He⁺ at the focus of a paraboloid and in an electric field of 2.5: bounding the mean square radius from both sides by a moment bootstrap

An electron moves at distance r from a nucleus of charge 2 fixed at the origin. An electric field of 2.5 is parallel to z. A hard wall confines it to r − z ≤ 3. E is the ground-state energy. In atomic units
  H = −∇²/2 + V, with V = 5z/2 − 2/r.
Take it as known from a trial state that E ≤ −2.20849. The trial state's other means are not bounds, however. The task is to bound the mean square radius in the exact state, without a basis set.

The configurations are |z| ≤ r with r − z ≤ 3. The lowest state is unique and has no nodes, so it is a function of r and z. With Δ = ∇²,
  |∇r|² = 1, |∇z|² = 1, ∇r·∇z = z/r, Δr = 2/r, Δz = 0.
The quantity to bound is the mean of O = r². In the trial state, which comes from a large variational calculation, this mean is about 0.65 (computed).

Let ψ be the lowest state, ⟨X⟩ the mean of X with weight |ψ|², and g = ∇ ln ψ. For any function f, ⟨f(H − E)⟩ = 0, which after integrating by parts reads
  ⟨f|g|²/2 + f(V − E) − Δf/4⟩ = 0.
For any vector field Y, integrating by parts gives
  ⟨Y·g + div Y/2⟩ = 0,
where div(h∇v) = ∇h·∇v + hΔv. Here Y and ∇f must stay bounded near the charges, have no jumps, and grow at most like a power, so that no boundary term is left. The bootstrap keeps a few of these identities, forgets that they come from a wave function, and allows any probability distribution of the configuration and of g that satisfies them. The bound is the most extreme mean of any allowed distribution. An identity that this distribution already satisfies can't improve it alone. One that it violates may not either, if other distributions tie with it. To prove a bound, add the identities with multipliers, so that f and Y become sums. Completing the square in g gives
  ⟨f(V − E) − Δf/4 + div Y/2 − |Y|²/(2f)⟩ ≤ 0, provided that f ≥ 0.
As f ≥ 0, this stays true with E raised to −2.20849. Call the function in these brackets U. Then if O + U ≥ C everywhere, ⟨O⟩ ≥ C, and if O − U ≤ C everywhere, ⟨O⟩ ≤ C. “Proved” means that this was verified rigorously for all configurations by Bernstein subdivision. Proved bounds are rounded outwards. Limits are for ε → 0⁺, and a vanishing probability can still add to a mean that is large there. The distributions are rounded, so they meet even the kept identities only to within about 3% of their terms.

Each round scans a list of 26 simple identities for single additions, taking each f with its matching Y. It also looks for groups, by adding all the identities up to some degree and, if they gain, dropping the least useful in turn. It sets aside additions that gain too little, are numerically doubtful, or would bring more than 6 new identities or 14 in all. Of the rest it keeps the one with the largest estimate of ln(old gap/new gap)/(n + 1), even if another has a better bound. Here n is the number of identities added, and the gap is to the trial state's mean of O. Any other additions shown are picked afterwards, and only if their bounds are worse and don't nearly tie. The tests on the distributions also come afterwards, and play no part in the choice.

First the lower bound. Start with (1) and (2):
  (1) f = 1: ⟨|g|²⟩/2 + 5⟨z⟩/2 − 2⟨1/r⟩ − E = 0.
  (2) Y = ∇r: ⟨∇r·g⟩ + ⟨1/r⟩ = 0.
With f = 0.07 and Y = 0.2∇r, ⟨O⟩ ≥ 0.1 is proved.

Round 1. Some of the candidate identities:
  (3) Y = ∇z: ⟨∇z·g⟩ = 0.
  (4) f = z: ⟨z|g|²⟩/2 + 5⟨z²⟩/2 − 2⟨z/r⟩ − E⟨z⟩ = 0.
  (5) Y = z∇r: ⟨z∇r·g⟩ + 3⟨z/r⟩/2 = 0.
  (6) Y = r∇r: ⟨r∇r·g⟩ + 3/2 = 0.
  (7) f = rz: ⟨rz|g|²⟩/2 − ⟨z/r⟩ − 2⟨z⟩ + 5⟨rz²⟩/2 − E⟨rz⟩ = 0.
  (8) Y = rz∇r: ⟨rz∇r·g⟩ + 2⟨z⟩ = 0.
Adding identities to those kept so far would give (computed):
  (3): ⟨O⟩ ≥ 0.19
  (3), (4), (5) and (6): ⟨O⟩ ≥ 0.40
  (7) and (8): ⟨O⟩ ≥ 0.16
Keep (3), (4), (5) and (6). Leaving one of them out would give, for example (computed):
  (3), (4) and (6) alone: ⟨O⟩ ≥ 0.33
  (3), (4) and (5) alone: ⟨O⟩ ≥ 0.21
With f = 0.46 + 0.09z and Y = (0.92 + 0.5r + 0.4z)∇r + 0.3∇z, ⟨O⟩ ≥ 0.4 is proved.

Round 2. Some of the candidate identities:
  (9) f = z²: ⟨z²|g|²⟩/2 − 1/2 − 2⟨z²/r⟩ + 5⟨z³⟩/2 − E⟨z²⟩ = 0.
  (10) Y = z²∇r: ⟨z²∇r·g⟩ + 2⟨z²/r⟩ = 0.
  (11) f = r: ⟨r|g|²⟩/2 − ⟨1/r⟩/2 − 2 + 5⟨rz⟩/2 − E⟨r⟩ = 0.
  (12) f = r²: ⟨r²|g|²⟩/2 − 3/2 − 2⟨r⟩ + 5⟨r²z⟩/2 − E⟨r²⟩ = 0.
  (13) Y = r²∇r: ⟨r²∇r·g⟩ + 2⟨r⟩ = 0.
  (14) Y = r∇z: ⟨r∇z·g⟩ + ⟨z/r⟩/2 = 0.
  (15) Y = z∇z: ⟨z∇z·g⟩ + 1/2 = 0.
Adding identities to those kept so far would give (computed):
  (9) and (10): ⟨O⟩ ≥ 0.418
  (11): ⟨O⟩ ≥ 0.423
  (8), (11), (12) and (13): ⟨O⟩ ≥ 0.482
  (14): no gain (meaning under about 1% of what is left to gain)
  (15): ⟨O⟩ ≥ 0.412
Keep (8), (11), (12) and (13). Leaving one of them out would give, for example (computed):
  (8), (11) and (12) alone: ⟨O⟩ ≥ 0.458
  (11), (12) and (13) alone: ⟨O⟩ ≥ 0.465
With f = 0.687 − 0.5r + 0.008z + 0.15r² and Y = (1.13 − 0.38r + 0.1z + 0.3r² − 0.1rz)∇r + 0.28∇z, ⟨O⟩ ≥ 0.477 is proved.

Round 3. Some of the candidate identities:
  (16) f = r³: ⟨r³|g|²⟩/2 − 3⟨r⟩ − 2⟨r²⟩ + 5⟨r³z⟩/2 − E⟨r³⟩ = 0.
  (17) Y = r³∇r: ⟨r³∇r·g⟩ + 5⟨r²⟩/2 = 0.
Adding identities to those kept so far would give (computed):
  (10): no gain
  (15): no gain
  (14): no gain
  (16) and (17): ⟨O⟩ ≥ 0.520
Keep (16) and (17). Leaving one of them out would give, for example (computed):
  (16) alone: ⟨O⟩ ≥ 0.517
With f = 0.683 − 0.0005r + 0.039z − 0.4r² + 0.14r³ and Y = (1.37 − 0.13r + 0.5z − 0.009r² − 0.5rz − 0.09r³)∇r + 0.341∇z, ⟨O⟩ ≥ 0.513 is proved.

Round 4. Some of the candidate identities:
  (18) f = z³: ⟨z³|g|²⟩/2 − 3⟨z⟩/2 − 2⟨z³/r⟩ + 5⟨z⁴⟩/2 − E⟨z³⟩ = 0.
  (19) Y = z³∇r: ⟨z³∇r·g⟩ + 5⟨z³/r⟩/2 = 0.
  (20) Y = r²z∇r: ⟨r²z∇r·g⟩ + 5⟨rz⟩/2 = 0.
  (21) Y = r²∇z: ⟨r²∇z·g⟩ + ⟨z⟩ = 0.
Adding identities to those kept so far would give (computed):
  (18) and (19): ⟨O⟩ ≥ 0.525
  (20): ⟨O⟩ ≥ 0.546
  (15): no gain
  (21): no gain
  (14): no gain
Keep (20). With f = 0.8516 − 0.41r − 0.01z − 0.2r² + 0.1r³ and Y = (1.5 − 0.71r + 0.4z + 0.2r² − 0.9rz − 0.09r³ + 0.3r²z)∇r + 0.32∇z, ⟨O⟩ ≥ 0.543 is proved.

Now the upper bound. Start with (1) and (2).
No bound is found with these alone, so the search first adds (11).
With f = 0.2 + 0.6r and Y = 0.8∇r, ⟨O⟩ ≤ 6 is proved.
The allowed distribution with the largest ⟨O⟩ is about this one (computed), which no wave function has:
  probability 1 at r = 2.44, z = −0.56 (at the wall, at 103° to +z), with g = −0.481∇r
  probability 0.047ε at r = ε, z = ε (at the origin, along +z), with g = −4∇r

Round 1. Some of the candidate identities, tested on this distribution with E = −2.20849:
  (3) as above.
    Here the left side is 0.110.
  (6) as above.
    Here the left side is −1.17 + 1.50 ≈ 0.33.
  (14) as above.
    Here the left side is 0.269 − 0.115 ≈ 0.154.
  (7) as above.
    Here the left side is −0.16 + 0.23 + 1.12 + 1.91 − 3.02 ≈ 0.08.
  (22) Y = rz∇z: ⟨rz∇z·g⟩ + ⟨r⟩/2 + ⟨z²/r⟩/2 = 0.
    Here the left side is −0.15 + 1.22 + 0.06 ≈ 1.13.
  (21) as above.
    Here the left side is 0.657 − 0.560 ≈ 0.097.
  (5) as above.
    Here the left side is 0.269 − 0.344 ≈ −0.075.
  (13) as above.
    Here the left side is −2.86 + 4.88 ≈ 2.02.
Adding identities to those kept so far would give (computed):
  (3): no gain
  (5): ⟨O⟩ ≤ 5.9
  (6), (7), (13), (14), (21) and (22): ⟨O⟩ ≤ 2.4
Keep (6), (7), (13), (14), (21) and (22). Leaving one of them out would give, for example (computed):
  (6), (7), (14), (21) and (22) alone: ⟨O⟩ ≤ 3.0
  (6), (7), (13), (14) and (22) alone: ⟨O⟩ ≤ 2.9
With f = 1.9 + 0.03r + 0.6rz and Y = (5 − 5r + 1.4r²)∇r + (4.4r − 1.4r² + 1.9rz)∇z, ⟨O⟩ ≤ 2.44 is proved.

Round 2. Some of the candidate identities:
  (23) f = r²z: ⟨r²z|g|²⟩/2 − 5⟨z⟩/2 − 2⟨rz⟩ + 5⟨r²z²⟩/2 − E⟨r²z⟩ = 0.
Adding identities to those kept so far would give (computed):
  (5): ⟨O⟩ ≤ 2.30
  (4), (17) and (23): ⟨O⟩ ≤ 1.68
  (15): no gain
  (8): ⟨O⟩ ≤ 2.14
Keep (4), (17) and (23). Leaving one of them out would give, for example (computed):
  (17) and (23) alone: ⟨O⟩ ≤ 1.94
  (4) and (23) alone: ⟨O⟩ ≤ 2.28
With f = 0.26 + 1.22r + 1.3z − 2.4rz + 1.5r²z and Y = (1.2 + 2.77r − 3.6r² + r³)∇r + (2.4r − 0.7r² + 1.3rz)∇z, ⟨O⟩ ≤ 1.72 is proved.
One more round was tried, but did not end in a better proved bound.

Together, 0.543 ≤ ⟨O⟩ ≤ 1.72.